Adsorbed layer on the stuffed honeycomb lattice, with V₁, V₁′, V₂, ε_A and ε_B

The infinite stuffed honeycomb lattice consists of the integer points (x, y), of type A where x − y is divisible by 3 and B elsewhere, with metric R² = x² + xy + y². Each site has an occupation n = 0 or 1, and H = Σ V nᵢnⱼ, counting each pair once, with couplings labelled by symmetry class. A particle also costs ε_A on type A and ε_B on type B. The particles model adatoms on the top (A) and hollow (B) sites of a close-packed layer, ignoring any lower symmetry of the substrate.

class | R² | example | pairs per site
1 | 1 | (0,0) to (1,0), A–B | 2
1′ | 1 | (1,0) to (0,1), B–B | 1
2 | 3 | (2,0) to (0,1), B–B | 2

Bound the least energy per site E₀ at each coverage θ from 0 to 1, for (V₁, V₁′, V₂, ε_A, ε_B) = (12, −3, 5, 1, 0), (6, 2, 3, 0, 4), (3, −3, 1, 2, 0), (6, 2, 1, 6, 0) and (20, 18, 9, 0, 14).

With spatial averages θ = ⟨n⟩ and P = ⟨nᵢnⱼ⟩, the energy per site is E = 2V₁P₁ + V₁′P₁′ + 2V₂P₂ + (1/3)ε_A θ_A + (2/3)ε_B θ_B. An inequality that holds in every state of a small cluster can be averaged over all the cluster's symmetry images. That makes it a linear constraint on these moments in any configuration, periodic or not. Below, a, b, c, … are the values on a cluster's sites, in order, and brackets give the classes of their pairs. Coexisting domains of two structures attain the chord between their points (θ, E). Kanamori's method proves a chord to be E₀ by writing E minus the chord as a sum of nonnegative terms. Overall θ = (θ_A + 2θ_B)/3.

For (12, −3, 5, 1, 0), E = (1/3)θ_A + 24P₁ − 3P₁′ + 10P₂. A search of periodic cells suggests these structures, with moments (θ_A, θ_B, P₁, P₁′, P₂):
I: the empty lattice; (0, 0, 0, 0, 0); θ = 0, E = 0
II: particles only at (0,1), (2,1), with periods (3,0), (0,3) (9-site √3×√3 cell); (0, 1/3, 0, 1/9, 0); θ = 2/9, E = −1/3
III: particles on type A and vacancies on type B; (1, 0, 0, 0, 0); θ = 1/3, E = 1/3
IV: particles only where 4x − y ≡ 0, 2, 7, 8, 10, 11, 13, 14, 19 mod 21 (21-site √7×√7 cell); (1/7, 4/7, 0, 3/7, 2/7); θ = 3/7, E = 34/21
V: vacancies on type A and particles on type B; (0, 1, 0, 1, 1); θ = 2/3, E = 7
VI: the full lattice; (1, 1, 1, 1, 1); θ = 1, E = 94/3

On the centred triangle a (1,−1), b (1,0), c (2,0), d (0,1) [types BBBB; ab, bc, bd in class 1′; ac, ad, cd in 2], the integer N = a−b+c+d has ⟨N⟩ = 2θ_B and ⟨N²⟩ = 4θ_B − 6P₁′ + 6P₂, so N(N−1) ≥ 0 gives L₁ = θ_B − 3P₁′ + 3P₂ ≥ 0.
Chord I–II is exact, as E + (3/2)θ = L₁ + (5/6)θ_A + 24P₁ + 7P₂ ≥ 0.
On the centred triangle a (1,−1), b (−1,0), c (0,0), d (0,1) [types BBAB; ac, bc, cd in 1; ab, ad, bd in 2], N = a+b+c+d has ⟨N⟩ = θ_A + 3θ_B and ⟨N²⟩ = θ_A + 3θ_B + 6P₁ + 6P₂, so (N−1)(N−2) ≥ 0 gives L₂ = 1 − θ_A − 3θ_B + 3P₁ + 3P₂ ≥ 0.
Chord II–III is exact, as E − (6θ − 5/3) = L₁ + (5/3)L₂ + 19P₁ + 2P₂ ≥ 0.
On (1,0), (2,0), (0,1) [types BBB; ab, ac in 1′; bc in 2], (b+c−a)(b+c−a−1) ≥ 0 gives L₃ = θ_B − 2P₁′ + P₂ ≥ 0.
On (−1,0), (0,0), (0,1) [types BAB; ab, bc in 1; ac in 2], (a+b+c−1)(a+b+c−2) ≥ 0 gives L₄ = 1 − θ_A − 2θ_B + 2P₁ + P₂ ≥ 0.
Chord III–IV is exact, as E − ((27/2)θ − 25/6) = (13/6)L₂ + (3/2)L₃ + 2L₄ + (27/2)P₁ ≥ 0.
On the sites of L₁, N = a−b+c+d has ⟨N⟩ = 2θ_B and ⟨N²⟩ = 4θ_B − 6P₁′ + 6P₂, so (N−1)(N−2) ≥ 0 gives L₅ = 1 − θ_B − 3P₁′ + 3P₂ ≥ 0.
Chord IV–V is exact, as E − ((113/5)θ − 121/15) = (1/5)L₃ + (36/5)L₄ + (13/15)L₅ + (48/5)P₁ ≥ 0.
On (0,0), (1,0) [types AB; in class 1], L₆ = ⟨(1−a)(1−b)⟩ = 1 − θ_A − θ_B + P₁ ≥ 0.
On (2,0), (0,1) [types BB; in class 2], L₇ = ⟨(1−a)(1−b)⟩ = 1 − 2θ_B + P₂ ≥ 0.
Chord V–VI is exact, as E − (73θ − 125/3) = L₅ + 24L₆ + 7L₇ + (29/3)(1 − θ_B) ≥ 0.

So at chemical potential μ the ground state has θ = 2/9 for −3/2 < μ < 6, θ = 1/3 for 6 < μ < 27/2, θ = 3/7 for 27/2 < μ < 113/5 and θ = 2/3 for 113/5 < μ < 73. A linear program at fixed θ also bounds E₀, starting from the range that the one-site moments leave each term alone (Fréchet's inequalities). The table gives its bound at the θ of II, III, IV and V as larger clusters are admitted, and the worst gap there, relative to the 7 by which V beats a random arrangement with the same θ, which has E = 14.

θ | 2/9 | 1/3 | 3/7 | 2/3 | gap
each term alone (Fréchet) | −1 | −3/2 | −59/42 | 7 | 43%
plus L on ≤ 3 sites | −1/2 | −3/4 | 41/28 | 7 | 15%
plus L on ≤ 4 sites | −1/3 | 1/3 | 34/21 | 7 | 0

For (6, 2, 3, 0, 4), E = (8/3)θ_B + 12P₁ + 2P₁′ + 6P₂. The candidates are:
I: θ = 0, E = 0
III: θ = 1/3, E = 0
VII: particles only at (0,0), (3,0), (0,1), (1,1), (2,1), (0,3), with periods (2,2), (−2,4) (12-site 2×2 cell); (1, 1/4, 1/4, 0, 0); θ = 1/2, E = 11/3
VIII: vacancies only at (1,0), (2,0), (0,1), (0,2), with periods (3,0), (0,3) (9-site √3×√3 cell); (1, 1/3, 1/3, 1/9, 0); θ = 5/9, E = 46/9
IX: vacancies only where x − y ≡ 1, 5 mod 6 (6-site cell); (1, 1/2, 1/2, 1/6, 1/6); θ = 2/3, E = 26/3
X: vacancies only at (0,1), (2,1), with periods (3,0), (0,3) (9-site √3×√3 cell); (1, 2/3, 2/3, 4/9, 1/3); θ = 7/9, E = 38/3
XI: vacancies only at (0,1), (2,1), with periods (2,2), (−2,4) (12-site 2×2 cell); (1, 3/4, 3/4, 1/2, 1/2); θ = 5/6, E = 15
VI: θ = 1, E = 68/3

Chord I–III is exact, as E = (8/3)θ_B + 12P₁ + 2P₁′ + 6P₂ ≥ 0.
Chord III–VII is exact, as E − (22θ − 22/3) = 6L₄ + (4/3)(1 − θ_A) + 2P₁′ ≥ 0.
On the sites of L₁, N = a+b+c+d has ⟨N⟩ = 4θ_B and ⟨N²⟩ = 4θ_B + 6P₁′ + 6P₂, so (N−1)(N−2) ≥ 0 gives L₈ = 1 − 4θ_B + 3P₁′ + 3P₂ ≥ 0.
Chord VII–VIII is exact, as E − (26θ − 28/3) = 4L₄ + 4L₆ + (2/3)L₈ + (2/3)(1 − θ_A) ≥ 0.
On the sites of L₂, N = a+b+c+d has ⟨N⟩ = θ_A + 3θ_B and ⟨N²⟩ = θ_A + 3θ_B + 6P₁ + 6P₂, so (N−2)(N−3) ≥ 0 gives L₉ = 3 − 2θ_A − 6θ_B + 3P₁ + 3P₂ ≥ 0.
Chord VIII–IX is exact, as E − (32θ − 38/3) = 8L₆ + (2/3)L₈ + (4/3)L₉ ≥ 0.
On the sites of L₁, N = a+b+c+d has ⟨N⟩ = 4θ_B and ⟨N²⟩ = 4θ_B + 6P₁′ + 6P₂, so (N−2)(N−3) ≥ 0 gives L₁₀ = 3 − 8θ_B + 3P₁′ + 3P₂ ≥ 0.
Chord IX–X is exact, as E − (36θ − 46/3) = 8L₆ + (4/3)L₉ + (2/3)L₁₀ + (4/3)(1 − θ_A) ≥ 0.
Chord X–XI is exact, as E − (42θ − 20) = 12L₆ + 4L₇ + (2/3)L₁₀ + 2(1 − θ_A) ≥ 0.
On (1,0), (0,1) [types BB; in class 1′], L₁₁ = ⟨(1−a)(1−b)⟩ = 1 − 2θ_B + P₁′ ≥ 0.
Chord XI–VI is exact, as E − (46θ − 70/3) = 12L₆ + 6L₇ + 2L₁₁ + (10/3)(1 − θ_A) ≥ 0.
So θ = 1/3 for 0 < μ < 22, θ = 1/2 for 22 < μ < 26, θ = 5/9 for 26 < μ < 32, θ = 2/3 for 32 < μ < 36, θ = 7/9 for 36 < μ < 42 and θ = 5/6 for 42 < μ < 46.

For (3, −3, 1, 2, 0), E = (2/3)θ_A + 6P₁ − 3P₁′ + 2P₂. The candidates are:
I: θ = 0, E = 0
XII: particles only where x − y ≡ 1, 2 mod 6 (6-site cell); (0, 1/2, 0, 1/3, 1/6); θ = 1/3, E = −2/3
V: θ = 2/3, E = −1
VI: θ = 1, E = 17/3

Chord I–XII is exact, as E + 2θ = (1/3)L₁ + L₃ + (4/3)θ_A + 6P₁ ≥ 0.
Chord XII–V is exact, as E − (−θ − 1/3) = L₃ + (1/3)L₅ + θ_A + 6P₁ ≥ 0.
Chord V–VI is exact, as E − (20θ − 43/3) = (2/3)L₅ + 6L₆ + (20/3)(1 − θ_B) + (1 − P₁′) ≥ 0.
So θ = 1/3 for −2 < μ < −1 and θ = 2/3 for −1 < μ < 20.

For (6, 2, 1, 6, 0), E = 2θ_A + 12P₁ + 2P₁′ + 2P₂. The candidates are:
I: θ = 0, E = 0
XIII: particles only at (0,1), (2,1), with periods (2,2), (−2,4) (12-site 2×2 cell); (0, 1/4, 0, 0, 0); θ = 1/6, E = 0
XIV: particles only where x − y ≡ 1, 5 mod 6 (6-site cell); (0, 1/2, 0, 1/6, 1/6); θ = 1/3, E = 2/3
XV: particles only at (1,0), (0,1), (2,1), (3,1), (1,2), (1,3), with periods (2,2), (−2,4) (12-site 2×2 cell); (0, 3/4, 0, 1/2, 1/2); θ = 1/2, E = 2
V: θ = 2/3, E = 4
VI: θ = 1, E = 18

Chord I–XIII is exact, as E = 2θ_A + 12P₁ + 2P₁′ + 2P₂ ≥ 0.
Chord XIII–XIV is exact, as E − (4θ − 2/3) = (2/3)L₈ + (2/3)θ_A + 12P₁ ≥ 0.
On a (1,−1), b (0,0), c (1,0), d (2,0), e (0,1) [types BABBB], add these lines, whose means follow the arrows:
  −b → −θ_A
  −2(a + c + d + e) → −8θ_B
  ab + bc + be → 3P₁
  ac + cd + ce → 3P₁′
  ad + ae + de → 3P₂
Over 2⁵ states the least sum is −3, so L₁₂ = 3 − θ_A − 8θ_B + 3P₁ + 3P₁′ + 3P₂ ≥ 0.
Chord XIV–XV is exact, as E − (8θ − 2) = (2/3)L₁₂ + 10P₁ ≥ 0.
Chord XV–V is exact, as E − (12θ − 4) = 2L₄ + 2L₁₁ + 8P₁ ≥ 0.
Chord V–VI is exact, as E − (42θ − 24) = (2/3)L₅ + 12L₆ + 4L₁₁ + (22/3)(1 − θ_B) ≥ 0.
So θ = 1/6 for 0 < μ < 4, θ = 1/3 for 4 < μ < 8, θ = 1/2 for 8 < μ < 12 and θ = 2/3 for 12 < μ < 42.

For (20, 18, 9, 0, 14), E = (28/3)θ_B + 40P₁ + 18P₁′ + 18P₂. The candidates are:
I: θ = 0, E = 0
III: θ = 1/3, E = 0
VII: θ = 1/2, E = 37/3
IX: θ = 2/3, E = 92/3
XI: θ = 5/6, E = 55
VI: θ = 1, E = 256/3

Chord I–III is exact, as E = (28/3)θ_B + 40P₁ + 18P₁′ + 18P₂ ≥ 0.
Chord III–VII is exact, as E − (74θ − 74/3) = (8/3)L₂ + 10L₄ + 12L₆ + 18P₁′ ≥ 0.
On the sites of L₁₂, add:
  −2b → −2θ_A
  −d − 2(a + c + e) → −7θ_B
  ab + bc + be → 3P₁
  ac + cd + ce → 3P₁′
  ad + ae + de → 3P₂
Over 2⁵ states the least sum is −3, so L₁₃ = 3 − 2θ_A − 7θ_B + 3P₁ + 3P₁′ + 3P₂ ≥ 0.
Chord VII–IX is exact, as E − (110θ − 128/3) = 30L₆ + (8/3)L₈ + (10/3)L₁₃ ≥ 0.
Chord IX–XI is exact, as E − (146θ − 200/3) = 40L₆ + 6L₁₀ + (26/3)(1 − θ_A) ≥ 0.
Chord XI–VI is exact, as E − (182θ − 290/3) = 40L₆ + 18L₇ + 18L₁₁ + (62/3)(1 − θ_A) ≥ 0.
So θ = 1/3 for 0 < μ < 74, θ = 1/2 for 74 < μ < 110, θ = 2/3 for 110 < μ < 146 and θ = 5/6 for 146 < μ < 182.

The searches whose results were kept took 0.6 s.